Raising a lower bound with T1 and T2 operators, a few at a time: one C–O σ bond and one N–O σ bond of the molecule CH₆N₂O (SMILES NCON) with its C–O bond stretched to 1.95 Å

The molecule CH₆N₂O (SMILES NCON, with its heavy atoms numbered from the left), with its C–O bond stretched from 1.44 to 1.95 Å. Bond lengths in Å: O–N4 1.43. We keep 4 electrons in 4 atom-centred combinations of RHF/6-31G* orbitals, and freeze the other 30. They are 1 = sp(O→N4), 2 = sp(N4→O), 3 = p(C→O), 4 = sp(O→C).

Let a_p and b_p remove an up and a down electron from orbital p, and E_pq = a_p†a_q + b_p†b_q. Then H = Σ h_pq E_pq + ½ Σ (pq|rs) (E_pq E_rs − δ_qr E_ps) is defined by these rounded integrals, with h_pq = h_qp and (pq|rs) = (qp|rs) = (rs|pq). Any others are set to zero. That can drop small repulsion integrals, apart from their mean field, which we add to h. With that and the rounding, this H is only a model of the active space. Energies are in millihartree.
h11 = −2421, h22 = −1769, h33 = −1207, h44 = −2300, h12 = −427, h13 = 2, h14 = −165, h23 = −17, h24 = −85, h34 = −214
(11|11) = 977, (11|22) = 513, (11|33) = 296, (11|44) = 761, (22|22) = 869, (22|33) = 224, (22|44) = 398, (33|33) = 638, (33|44) = 362, (44|44) = 849
(12|12) = 15, (14|14) = 64, (24|24) = 3, (34|34) = 11
(11|12) = 7, (11|13) = 8, (11|14) = 33, (11|23) = −4, (11|24) = 8, (11|34) = −4, (22|12) = 18, (22|13) = 6, (22|14) = 26, (22|23) = −11, (22|24) = −7, (22|34) = 6, (33|13) = −3, (33|14) = 4, (33|24) = 8, (33|34) = 5, (44|12) = −9, (44|13) = 3, (44|14) = 35, (44|24) = 12, (44|34) = 8
(12|14) = 6, (12|34) = 2, (13|14) = −2, (13|34) = −2, (14|23) = 2, (14|34) = 2

E₀ is the lowest energy of this finite-basis H for N↑ = 2 up and N↓ = 2 down electrons. Write u_p = a_p†a_p and d_p = b_p†b_p for the occupations. ⟨H⟩ is linear in the moments, the expectation values of normal-ordered products, which make up the reduced density matrices (RDMs). As H is real, we can take the state to be real, so that a product and its adjoint have the same moment. We also average every state over exchanging up and down, so that ⟨d1⟩ = ⟨u1⟩ and so on. Minimizing ⟨H⟩ over all values of the moments that meet a chosen set of necessary conditions is a semidefinite program, and gives a lower bound (the variational 2-RDM method, or bootstrap).

The N-representability conditions that we impose are:
- Sum rules: ⟨(N↑ − 2)X⟩ = ⟨(N↓ − 2)X⟩ = 0, where X is 1, a_p†a_q or b_p†b_q.
- The square O†O has ⟨O†O⟩ ≥ 0 for every real combination O of the operators in a chosen basis, so that their moment matrix ⟨A†B⟩ is positive semidefinite. It has a block for each way of changing N↑ and N↓, up to exchanging them: a†a (with b†b and 1), a†b, aa, ba, a†a†, a†b†, a and a†. Complete blocks give the P (pair), Q (hole pair) and G (particle–hole) conditions.

For a cubic operator O, the three-body terms cancel in the anticommutator {O†, O} = O†O + OO†, which we take as its square. So ⟨{O†, O}⟩ ≥ 0 is one more condition on the same moments (Erdahl). Cubic operators in the basis get blocks of their own, with entries ⟨{A†, B}⟩. The blocks are a†aa (with b†ba) and b†aa, which if complete give the T2 condition, and aaa and baa, which give T1. As in the T2′ condition, block a†aa can also take linear operators L′ and L″, through ⟨(O + L′)†(O + L′) + (O + L″)(O + L″)†⟩ ≥ 0.

This H is small enough to diagonalize, so we do that first. To make a trial state, we take the main kets of the exact lowest state, and optimize and round their amplitudes. This trial state, which we don't normalize, gives an upper bound. In its kets, pq creates the singlet pair a_p†b_q† + a_q†b_p†, and pp creates a_p†b_p†.
ψ = 500|12 44⟩ + 420|12 34⟩ + 406|11 44⟩ + 389|11 34⟩ + 384|22 44⟩ + 266|22 34⟩ + 172|11 33⟩ + 154|12 33⟩ + 86|22 33⟩ − 72|23 44⟩ − 71|13 44⟩ − 30|14 22⟩ + 26|14 33⟩ + 23|14 23⟩ + 23|24 33⟩ + 22|11 24⟩ − 15|13 22⟩ − 14|11 22⟩ + 9|11 23⟩
Its energy is U ≈ −6170.845, and its correlation energy, counted from the determinant of its most occupied natural orbitals, is 56. The orbitals hold 1.09, 0.90, 0.64 and 1.37 electrons. By the gap we mean U minus the lower bound, and by a gain or loss a rise or fall of the lower bound. We also use E₀ to judge our progress and decide when to stop.

We start with every linear and quadratic operator in the basis. The bound is then −6172.366.

At each step we look for single operators or small groups that would rule out the current minimizer, and shortlist them, mainly by cheap estimates that use ψ. We try each candidate by solving again, and keep the one that raises the bound most per operator. Those that we show or work through are picked afterwards: the winner, and a sample that favours large gains and violations. Choices are made before rounding, and ties or very near ties are broken arbitrarily. Gains, losses and computed bounds follow from the rounded gaps, so a very small gain or loss shows as zero. Moments, matrix entries, weights and other diagnostics are each rounded from unrounded values, so they can disagree in the last digits, or show as zero when small. Numbers are computed in floating point unless they are called proved. Proved bounds are rounded outwards, and the windows between them come from the printed numbers, as do percentages. By the minimizer we mean the optimal moments, taken near their analytic centre if they aren't unique.

The dual solution is a certificate: it writes ⟨H⟩ as the bound plus nonnegative terms, such as weighted squares. A term's slack is its value in ψ, so the slacks add up to the gap and show where the bound, or ψ, falls short. In a tight certificate, an operator's square can therefore have a large weight only if the operator nearly annihilates ψ. A certificate's split into squares isn't unique, so squares that we quote in different places can come from different splits.

Step 1. The gap is 1.521. We try 22 candidates, and show 4.
Slack in each block or other part of the certificate, leaving out any that rounds to zero: a†a 1.05, a†b 0.20, aa 0.03, ba 0.10, a†a† 0.03, a†b† 0.11.
Terms with most slack, taking at most one from each block: the square of u3 + d3 + 0.51 a4†a3 − 0.76 + … with weight 275 has 0.33; the square of a1†b1 − 0.75 a1†b2 + 0.47 a2†b1 − 0.28 a4†b3 + … with weight 250 has 0.14; the square of b1a1 − 0.57 b2a1 − 0.57 b1a2 + 0.52 b4a4 + … with weight 39 has 0.07.
The off-diagonal moments that lower the minimizer's energy most, relative to ψ, are ⟨a1†b4†b1a4⟩ = −0.014 (−0.008 in ψ; coefficient 128 in ⟨H⟩, counting every term with this moment), ⟨a1†b1†b4a4⟩ = −0.0065 (−0.0033 in ψ; coefficient 128 in ⟨H⟩), ⟨a2†a4⟩ = 0.0449 (0.0444 in ψ; coefficient −340 in ⟨H⟩) and ⟨d4a1†a4⟩ = 0.0149 (0.0157 in ψ; coefficient 140 in ⟨H⟩).
Gains from some candidates: b1†a3a2, b2†a3a1 and b2†a4a2 → 0.007; b1†a3a2, b2†a3a1, b4†a2a1 and b4†a4a3 → 0.160; b4a2a1, b1a3a1 and b4a4a3 → 0.018; b4a2a1, b1a4a1, b2a4a2 and b4a4a3 → 0.160.
A larger group can help where its members can't. So when progress is slow, we may also add many of a block's operators at once, and repeatedly drop those that the certificate needs least. Of the groups along the way that are small enough for one step (never over 14) and keep over 15% of the gain that the pruning starts with, we take the one that gains most per operator. Blocks that are hardly violated or lack fewer than four operators are left out. A dash means that the operators added gain too little to be worth pruning, or that pruning left no such group. In block a†aa the pruning starts from only 64 of the missing operators.
block | lowest eigenvalue if complete | missing operators | gain from all | group left by pruning | its gain | per operator
a†aa | −0.0065 | 96 | 1.505 | – | – | –
b†aa | −0.0031 | 24 | 1.323 | b1†a2a1, b1†a3a2, b1†a4a2, b2†a3a1, b2†a4a1, b2†a3a2, b2†a4a2, b3†a2a1, b3†a4a1, b3†a4a2, b4†a2a1, b4†a3a1, b4†a3a2, b4†a4a2 | 1.157 | 0.083
baa | −0.0031 | 24 | 1.323 | b1a3a1, b2a3a1, b3a3a1, b4a3a1, b1a4a1, b2a4a1, b4a4a1, b2a3a2, b3a3a2, b2a4a2, b4a4a2, b1a4a3, b3a4a3, b4a4a3 | 1.157 | 0.083
We keep b1†a2a1, b1†a3a2, b1†a4a2, b2†a3a1, b2†a4a1, b2†a3a2, b2†a4a2, b3†a2a1, b3†a4a1, b3†a4a2, b4†a2a1, b4†a3a1, b4†a3a2 and b4†a4a2.

In tables, O combines the new operators, and perhaps some already in the basis, so that its square has a negative average at the minimizer.

Step 2. The gap is 0.364. We try 13 candidates, and show 6.
Slack by part: a†a 0.268, a†b 0.016, aa 0.001, ba 0.040, a†a† 0.001, a†b† 0.021, b†aa 0.017.
Terms with most slack: the square of u3 + d3 + 0.83 u2 − 1.4 + … with weight 173 has 0.18.
The minimizer has ⟨a1†b4†b2a4⟩ = 0.0018 (0.0014 in ψ; coefficient 0 in ⟨H⟩). For A = b4†a4a3, B = b1†a3a2, C = b2†a3a1 and D = b4†a4a2,
⟨{A†, A}⟩ = ⟨u4⟩ + ⟨u3u4⟩ − ⟨u3d4⟩ − ⟨u4d4⟩ = 0.00180
⟨{A†, B}⟩ = ⟨a1†b4†b2a4⟩ = 0.00182, ⟨{B†, B}⟩ = ⟨u1⟩ − ⟨u1d2⟩ − ⟨u1d3⟩ + ⟨u2u3⟩ = 0.1926
⟨{A†, C}⟩ = ⟨a1†b4†b2a4⟩ = 0.00182, ⟨{B†, C}⟩ = −⟨a1†b1†b2a2⟩ = −0.1851, ⟨{C†, C}⟩ = ⟨u2⟩ + ⟨u1u3⟩ − ⟨u1d2⟩ − ⟨u2d3⟩ = 0.1979
⟨{A†, D}⟩ = ⟨u4a2†a3⟩ − ⟨d4a2†a3⟩ = −0.01899, ⟨{B†, D}⟩ = −⟨a1†b4†b3a4⟩ = −0.0014, ⟨{C†, D}⟩ = 0, ⟨{D†, D}⟩ = ⟨u4⟩ + ⟨u2u4⟩ − ⟨u2d4⟩ − ⟨u4d4⟩ = 0.264
So O = A − 0.17B − 0.17C + 0.07D has ⟨{O†, O}⟩ = −0.00018, against 0.00015 in ψ.
Adding b4†a4a3 gains 0.027.
Other candidates:
add | O | ⟨{O†, O}⟩ | in ψ | gain
b1†a3a1 | b1†a3a1 + 0.92 b2†a3a2 − 0.7 b4†a2a1 − 0.6 b1†a2a1 − 0.13 b4†a3a2 − 0.09 b3†a4a1 | −0.000092 | 0.000049 | 0.006
b1†a4a3 | b1†a4a3 − 0.11 b2†a3a2 + 0.1 b1†a3a2 − 0.1 b3†a4a2 + 0.08 b3†a4a1 − 0.07 b4†a3a2 | −0.000093 | 0.000035 | 0.036
b2†a2a1 | b2†a2a1 − 0.25 b4†a3a2 − 0.24 b3†a4a2 − 0.22 b4†a4a2 − 0.12 b2†a4a2 − 0.08 b1†a4a2 | −0.00013 | 0.000068 | 0.025
b3†a3a2 | b1†a2a1 − 0.8 b4†a2a1 − 0.75 b3†a3a2 − 0.63 b4†a4a2 + 0.07 b3†a4a2 + 0.04 b2†a3a2 | −0.00010 | 0.000091 | 0.058
b4†a4a1 | b4†a2a1 + 0.6 b4†a3a1 + 0.5 b4†a4a1 + 0.4 b3†a4a1 + 0.4 b3†a4a2 + 0.4 b4†a3a2 | −0.00054 | 0.00029 | 0.104
We keep b4†a4a1, which takes two electrons from sp(O→N4) and sp(O→C) and puts one into sp(O→C). The new certificate has b4†a4a1 in the square of b4†a3a1 + 0.63 b3†a4a1 + 0.63 b4†a4a1 + 0.46 b1†a2a1 + …, with weight 153.

Step 3. The gap is 0.260. We try 11 candidates, and show 3.
Slack by part: a†a 0.190, a†b 0.018, ba 0.016, a†b† 0.024, b†aa 0.012.
add | O | ⟨{O†, O}⟩ | in ψ | gain
b1†a4a3 | b1†a4a3 − 0.11 b2†a3a2 + 0.1 b1†a3a2 − 0.09 b3†a4a2 + 0.07 b3†a4a1 − 0.06 b4†a3a2 | −0.000053 | 0.000029 | 0.015
b3†a4a3 | b3†a4a3 − 0.37 b1†a4a2 − 0.26 b2†a4a1 + 0.12 b3†a4a2 − 0.1 b2†a3a2 + 0.1 b3†a4a1 | −0.00016 | 0.000033 | 0.009
b4†a4a3 | b4†a4a3 − 0.5 b2†a3a1 + 0.5 b4†a2a1 − 0.35 b1†a3a2 + 0.14 b2†a4a2 − 0.03 b3†a4a1 | −0.00023 | 0.000028 | 0.011
We keep b1†a4a3, which takes two electrons from p(C→O) and sp(O→C) and puts one into sp(O→N4). The new certificate has b1†a4a3 in the square of b3†a2a1 − 0.94 b1†a4a3 + 0.29 b4†a2a1 − 0.23 b1†a3a2 + …, with weight 283.

Step 4. The gap is 0.245. We try 8 candidates.
Terms with most slack: the square of u2 + d2 + 0.78 u3 − 1.24 + … with weight 166 has 0.15.
As a check, we then solve for each operator not yet in block b†aa, with these gains: b1†a3a1 → 0.005; b1†a4a1 → 0.002; b2†a2a1 → 0.006; b2†a4a3 → 0.003; b3†a3a1 → 0.002; b3†a3a2 → 0.011; b3†a4a3 → 0.006; b4†a4a3 → 0.011.
The best of these is also the best of our candidates. We keep b4†a4a3, which takes two electrons from p(C→O) and sp(O→C) and puts one into sp(O→C).

Step 5. The gap is 0.234. We try 9 candidates, and show 2.
add | O | ⟨{O†, O}⟩ | in ψ | gain
b1†a3a1, b2†a2a1, b3†a3a1 | b1†a3a1 + b2†a2a1 + b2†a3a2 + b3†a3a1 + b4†a4a1 − b4†a4a3 | −0.00030 | 0 | 0.029
b1†a3a1, b3†a3a1 | b1†a3a1 + 0.93 b2†a3a2 + 0.72 b3†a3a1 + 0.7 b4†a4a1 + 0.07 b4†a4a2 + 0.05 b2†a4a2 | −0.00013 | 0.000033 | 0.023
We keep b1†a3a1 and b3†a3a1. To see why b1†a3a1 and b2†a3a2 go together, note that (b1†a3a1)†|12 44⟩ = −(b2†a3a2)†|12 44⟩. So this ket of ψ is annihilated by the adjoint of b1†a3a1 + b2†a3a2. Its square averages to 0.0018 in ψ, against 0.29 for b1†a3a1 alone. The new certificate has b1†a3a1 in the square of b1†a3a1 − 0.83 b3†a2a1 + 0.83 b2†a3a2 + 0.77 b4†a4a1 + …, with weight 119.

Step 6. The gap is 0.211. We try 5 candidates, and show 1.
add | O | ⟨{O†, O}⟩ | in ψ | gain
b2†a2a1 | (no short one found with round coefficients and a sizeable violation) | – | – | 0.006
We keep b2†a2a1, which takes two electrons from sp(O→N4) and sp(N4→O) and puts one into sp(N4→O).

Step 7. The gap is 0.205. We try 5 candidates, and show 1.
add | O | ⟨{O†, O}⟩ | in ψ | gain
b1†a4a1 | (no short one found with round coefficients and a sizeable violation) | – | – | 0.004
We keep b1†a4a1, which takes two electrons from sp(O→N4) and sp(O→C) and puts one into sp(O→N4). Note that b2†a4a2|12 44⟩ = −b1†a4a1|12 44⟩. So this ket of ψ is annihilated by b2†a4a2 + b1†a4a1. Its square averages to 0.0057 in ψ, against 0.29 for b2†a4a2 alone. The new certificate has b1†a4a1 in the square of b1†a4a1 + 0.97 b2†a4a2 + 0.83 b4†a2a1 + 0.78 b1†a3a1 + …, with weight 160.

At step 6 we also tried adding many operators at once and pruning them, but got no better small group. With 21 operators added, the bound is −6171.046 and the gap is 0.201. We stop here, after trying two more steps and undoing them, because they gain little per operator. The first one's best candidate, b2†a4a3, would gain only 0.001. Adding many operators at once and pruning them gives no better small group.

Gains from completing one block: a†aa → 0.187; b†aa → 0.003; aaa → 0.000; baa → 0.003.
Completing every cubic block would leave a gap of 0.013.

The sum-of-squares certificate for the conditions that we chose, rounded to rational numbers and verified in exact arithmetic, proves E₀ ≥ −6171.046. These are some of its main squares:
weight | operator | slack
602 | b1†a2a1 + 0.21 b4†a2a1 − 0.21 b2†a4a2 + 0.19 b3†a4a1 + … | 0.0002
491 | b4†a2a1 + 0.41 b3†a2a1 + 0.33 b1†a3a1 + 0.32 b2†a2a1 + … | 0.002
210 | b2†a3a1 + 0.96 b1†a3a2 + 0.79 b4†a3a1 − 0.61 b4†a4a2 + … | 0.002
178 | b3†a2a1 + 0.65 b4†a4a3 − 0.63 b4†a4a1 − 0.52 b3†a4a2 + … | 0.001
83 | b1†a4a1 + 0.94 b2†a4a2 + 0.9 b1†a3a1 + 0.76 b4†a4a3 + … | 0.0001
14 | b1†a3a1 + 0.98 b2†a3a2 + 0.76 b4†a4a1 + 0.7 b3†a3a1 + … | <0.0001
Note that (b1†a3a2)†|11 44⟩ = −(b2†a3a1)†|22 44⟩. These kets have amplitudes 406 and 384 in ψ, so they cancel in the adjoint of b1†a3a2 + 1.1 b2†a3a1. Its square averages to 0.024 in ψ, against 0.19 for b1†a3a2 alone.
Note that b3†a3a1|12 34⟩ = −b4†a4a1|12 34⟩ and b3†a3a1|14 23⟩ = b4†a4a1|12 34⟩. In ψ, |12 34⟩ and |14 23⟩ have amplitudes 420 and 23, so they cancel in b3†a3a1 + 0.95 b4†a4a1. Its square averages to 0.0033 in ψ, against 0.27 for b3†a3a1 alone.

With the trial state, we have proved −6171.046 ≤ E₀ ≤ −6170.844, a window of 0.202, or 0.36% of ψ's correlation energy. Our earlier diagonalization gave E₀ ≈ −6170.851, so the lower bound is off by 0.195 and the upper by 0.007.